Proving Temple's hypothesis for ¹Σg⁺, ³Σu⁺ and ¹Σu⁺ in O₂¹⁴⁺ at R = 0.6 bohr

Two electrons move in the continuum around fixed nuclei: O(1) and O(2) are a distance R apart, where R = 0.6. In atomic units Ĥ = h₁ + h₂ + 1/r₁₂, with h = −∇²/2 − 8/r_O(1) − 8/r_O(2). Energies omit the nuclear repulsion, 64/0.6 ≈ 106.667. The point group is D∞h, of whose rotations about the z axis only multiples of 45° are used to sort the states. In each of the sectors ¹Σg⁺ (totally symmetric), ³Σu⁺ (transforming like z) and ¹Σu⁺, the levels are E₀ ≤ E₁ ≤ …, with each multiplet counted once. How much repulsion must a bound on E₁ keep for Temple's inequality to bound E₀?

Bounds are rounded outwards (lower ones and ρ down, upper ones up). Gaps and widths come from the printed numbers, and the gaps are rounded up.

For a normalized ψ of K symmetrized correlated Gaussians, λ = ⟨Ĥ⟩ is an upper bound and r = (Ĥ − λ)ψ is the residual. If λ < ρ ≤ E₁, then (Ĥ − E₀)(Ĥ − ρ) ≥ 0, which gives Temple's E₀ ≥ λ − ‖r‖²/(ρ − λ). Even with half its kinetic energy, h is certified to stay above −85. So with T the electrons' kinetic energy and any s > 0, Ĥ + c ≥ (T + s)/2 for c = 170 + s/2. Dividing the product by Ĥ + c discounts the residual's short wavelengths, and gives the weighted bound E₀ ≥ λ − μ(ρ + c)/(ρ − λ) for a certified μ ≥ 2⟨r|(T + s)⁻¹|r⟩. Both norms are rounded up far enough to cover the rounding of λ.

The states of h below −11.5 are counted by the eigenvalues above 1 of its Birman–Schwinger kernel. Expanding that in 1300 Sturmians, with a bound on the rest, shows that eigenvalue number 12 is at most 0.959, so there are only 11: 3×σg + 2×σu + πu + πg + δg. Gaussian orbitals |i⟩ approximate those, and πu + 2×σg + πg + 2×σu more, marked °, allow for correlation. Bounds on their residuals prove h ≥ Σ eᵢ|i⟩⟨i| − 11.5(1 − P), where P projects on all 19. These are the main ones used below, with their radius about the centre of charge and their e:

orbital | √⟨r²⟩ | e
1σg | 0.340 | −47.124
1σu | 0.368 | −43.605
2σg | 0.489 | −19.397
3σg | 0.76 | −17.258
2σu | 0.84 | −15.225
4σg° | 0.63 | −8.424
3σu° | 0.64 | −4.700
4σu° | 0.52 | −3.118

Without repulsion a configuration has its bare energy, the sum of its e. A state with an electron outside P is only known to lie above −47.124 − 11.5 = −58.624, a ceiling on every bound from these orbitals. Bazley's projection restores part of the repulsion: by Cauchy–Schwarz, 1/r₁₂ is at least the operator that is (Q r₁₂ Q)⁻¹ on a set Q of configurations and 0 elsewhere, so that replacement lowers every level. A bound is set either by an eigenvalue of the matrix inside Q or by something left outside. Q starts from the lowest two configurations. Each later step adds the lowest one outside if that holds the bound down, and otherwise the one that gains most at that step. The first few give a certificate: with their bare energies D on a diagonal and a rounded matrix M ≥ Q r₁₂ Q, completing squares in D + M⁻¹ − x leaves as many negative ones as there are eigenvalues below x. That is done with the exact M⁻¹ and shown rounded, without terms under 0.0005, and rounding M and x can leave it a little below the table's row for the same configurations. The conclusions use each table's last row, and not these short certificates. Each table also shows how far below λ the two bounds on E₀ fall with that ρ, rounded up.

¹Σg⁺ has 5·6/2 (σg⊗σg) + 4·5/2 (σu⊗σu) + 2·3/2 (πu⊗πu) + 2·3/2 (πg⊗πg) + 1·2/2 (δg⊗δg) = 32 configurations. With K = 128 (15 s), λ = −91.268711, ‖r‖² = 23.9, s = 50, c = 195 and μ = 1.51×10⁻⁵.

added to Q | its bare energy | ρ set by | ρ | ρ − λ | Temple gap | weighted gap
nothing |  | (1σu)² | −87.21 | 4.058711 | 5.89 | 0.000402
(1σg)² | −47.124 − 47.124 = −94.248 | (1σu)² | −87.21 | 4.058711 | 5.89 | 0.000402
(1σu)² | −43.605 − 43.605 = −87.210 | Q's matrix | −84.47 | 6.798711 | 3.52 | 0.000246
1σg 2σg | −47.124 − 19.397 = −66.521 | Q's matrix | −84.36 | 6.908711 | 3.46 | 0.000242
1σg 4σg° | −47.124 − 8.424 = −55.548 | Q's matrix | −84.30 | 6.968711 | 3.43 | 0.000240
1σu 2σu | −43.605 − 15.225 = −58.830 | Q's matrix | −84.23 | 7.038711 | 3.40 | 0.000238
1σu 4σu° | −43.605 − 3.118 = −46.723 | Q's matrix | −84.16 | 7.108711 | 3.37 | 0.000236
all 32 |  | Q's matrix | −83.90 | 7.368711 | 3.25 | 0.000228

Dropping the repulsion already gives ρ > λ. For the first three, with x = −84.356:

rows of M | rows of M⁻¹, to four decimals | diagonal of D + M⁻¹ − x
0.432  −0.175  0.030 | 2.7409  1.0630  0.0653 | −7.1511
−0.175  0.458  −0.110 | 1.0630  2.7100  0.5013 | −0.1440
0.030  −0.110  0.531 | 0.0653  0.5013  1.9834 | 19.8184

The quadratic form is about 19.818(v₃ + 0.003v₁ + 0.025v₂)² − 7.151(v₁ − 0.148v₂)² + 0.0008v₂². Outside Q nothing is below 1σg 3σg at −64.382, so E₁ ≥ −84.356.

³Σu⁺ has 5·4 (σg⊗σu) + 2·2 (πu⊗πg) = 24 configurations. With K = 128 (15 s), λ = −88.9809476, ‖r‖² = 19.9, s = 50, c = 195 and μ = 7.16×10⁻⁶.

added to Q | its bare energy | ρ set by | ρ | ρ − λ | Temple gap | weighted gap
nothing |  | 1σu 2σg | −63.01 | 25.9709476 | 0.767 | 0.0000364
1σg 1σu | −47.124 − 43.605 = −90.729 | 1σu 2σg | −63.01 | 25.9709476 | 0.767 | 0.0000364
1σu 2σg | −43.605 − 19.397 = −63.002 | 1σg 2σu | −62.35 | 26.6309476 | 0.748 | 0.0000357
1σg 2σu | −47.124 − 15.225 = −62.349 | Q's matrix | −61.32 | 27.6609476 | 0.720 | 0.0000347
1σu 4σg° | −43.605 − 8.424 = −52.029 | Q's matrix | −61.24 | 27.7409476 | 0.718 | 0.0000346
1σg 4σu° | −47.124 − 3.118 = −50.242 | Q's matrix | −61.20 | 27.7809476 | 0.717 | 0.0000345
2σg 3σu° | −19.397 − 4.700 = −24.097 | Q's matrix | −61.17 | 27.8109476 | 0.716 | 0.0000345
all 24 |  | Q's matrix | −61.10 | 27.8809476 | 0.714 | 0.0000344

Dropping the repulsion already gives ρ > λ. For the first three, with x = −61.319:

rows of M | rows of M⁻¹, to four decimals | diagonal of D + M⁻¹ − x
0.621  −0.093  −0.060 | 1.6577  0.2503  0.1024 | −27.7523
−0.093  0.595  0.051 | 0.2503  1.7272  −0.0863 | 0.0442
−0.060  0.051  0.847 | 0.1024  −0.0863  1.1931 | 0.1631

The quadratic form is about −27.752(v₁ − 0.009v₂ − 0.004v₃)² + 0.163(v₃ − 0.522v₂)² + 0.0019v₂². Outside Q nothing is below 1σu 3σg at −60.863, so E₁ ≥ −61.319.

¹Σu⁺ has 5·4 (σg⊗σu) + 2·2 (πu⊗πg) = 24 configurations. With K = 128 (12 s), λ = −85.8417485, ‖r‖² = 23.1, s = 50, c = 195 and μ = 1.36×10⁻⁵.

added to Q | its bare energy | ρ set by | ρ | ρ − λ | Temple gap | weighted gap
nothing |  | 1σu 2σg | −63.002 | 22.8397485 | 1.02 | 0.0000786
1σg 1σu | −47.124 − 43.605 = −90.729 | 1σu 2σg | −63.002 | 22.8397485 | 1.02 | 0.0000786
1σu 2σg | −43.605 − 19.397 = −63.002 | 1σg 2σu | −62.349 | 23.4927485 | 0.984 | 0.0000768
1σg 2σu | −47.124 − 15.225 = −62.349 | Q's matrix | −61.191 | 24.6507485 | 0.938 | 0.0000739
1σu 4σg° | −43.605 − 8.424 = −52.029 | Q's matrix | −61.119 | 24.7227485 | 0.935 | 0.0000737
1σg 4σu° | −47.124 − 3.118 = −50.242 | Q's matrix | −61.073 | 24.7687485 | 0.933 | 0.0000736
1σg 3σu° | −47.124 − 4.700 = −51.824 | Q's matrix | −61.032 | 24.8097485 | 0.932 | 0.0000735
all 24 |  | Q's matrix | −60.980 | 24.8617485 | 0.930 | 0.0000734

Dropping the repulsion already gives ρ > λ. For the first three, with x = −61.193:

rows of M | rows of M⁻¹, to four decimals | diagonal of D + M⁻¹ − x
0.272  −0.062  0.057 | 3.8227  0.4302  −0.2297 | −25.7133
−0.062  0.520  −0.058 | 0.4302  1.9864  0.1080 | 0.1774
0.057  −0.058  0.840 | −0.2297  0.1080  1.2135 | 0.0575

The quadratic form is about −25.713(v₁ − 0.017v₂ + 0.009v₃)² + 0.185(v₂ + 0.564v₃)² + 0.0008v₃². Outside Q nothing is below 1σu 3σg at −60.863, so E₁ ≥ −61.193, against the table's −61.191.

Below, E₀ is enclosed by λ and the smallest gap. Separate Ritz calculations bound E₁ from above. The width of E₀'s enclosure is given relative to the ionization energy (the ion's ground energy, from a separate trial function, less this level's upper bound: −47.121 + 91.268 = 44.147 for ¹Σg⁺, −47.121 + 88.980 = 41.859 for ³Σu⁺, −47.121 + 85.841 = 38.720 for ¹Σu⁺).

sector | leading configurations of E₀ → E₁ (uncertified) | E₀ | width | E₁ | E₁ − E₀
¹Σg⁺ | (1σg)² (95%) → (1σu)² (95%) | [−91.268939, −91.268711] | 0.00052% | [−83.9, −83.471] | [7.368, 7.798]
³Σu⁺ | 1σg 1σu (over 99%) → 1σg 2σu (57%) | [−88.9809820, −88.9809476] | 0.000082% | [−61.1, −61.036] | [27.880, 27.945]
¹Σu⁺ | 1σg 1σu (over 99%) → 1σg 2σu (90%) | [−85.8418219, −85.8417485] | 0.00019% | [−60.98, −60.910] | [24.861, 24.932]

The second Ritz value of ψ's Gaussians, −60.509 in ³Σu⁺ and −60.303 in ¹Σu⁺, is above E₁ and would be a false ρ. The lowest triplet is ³Σu⁺, as the same methods give ³Πu ≥ −66.220, ³Σg⁺ ≥ −64.494, ³Πg ≥ −62.707 and at least −58.624 in every other sector.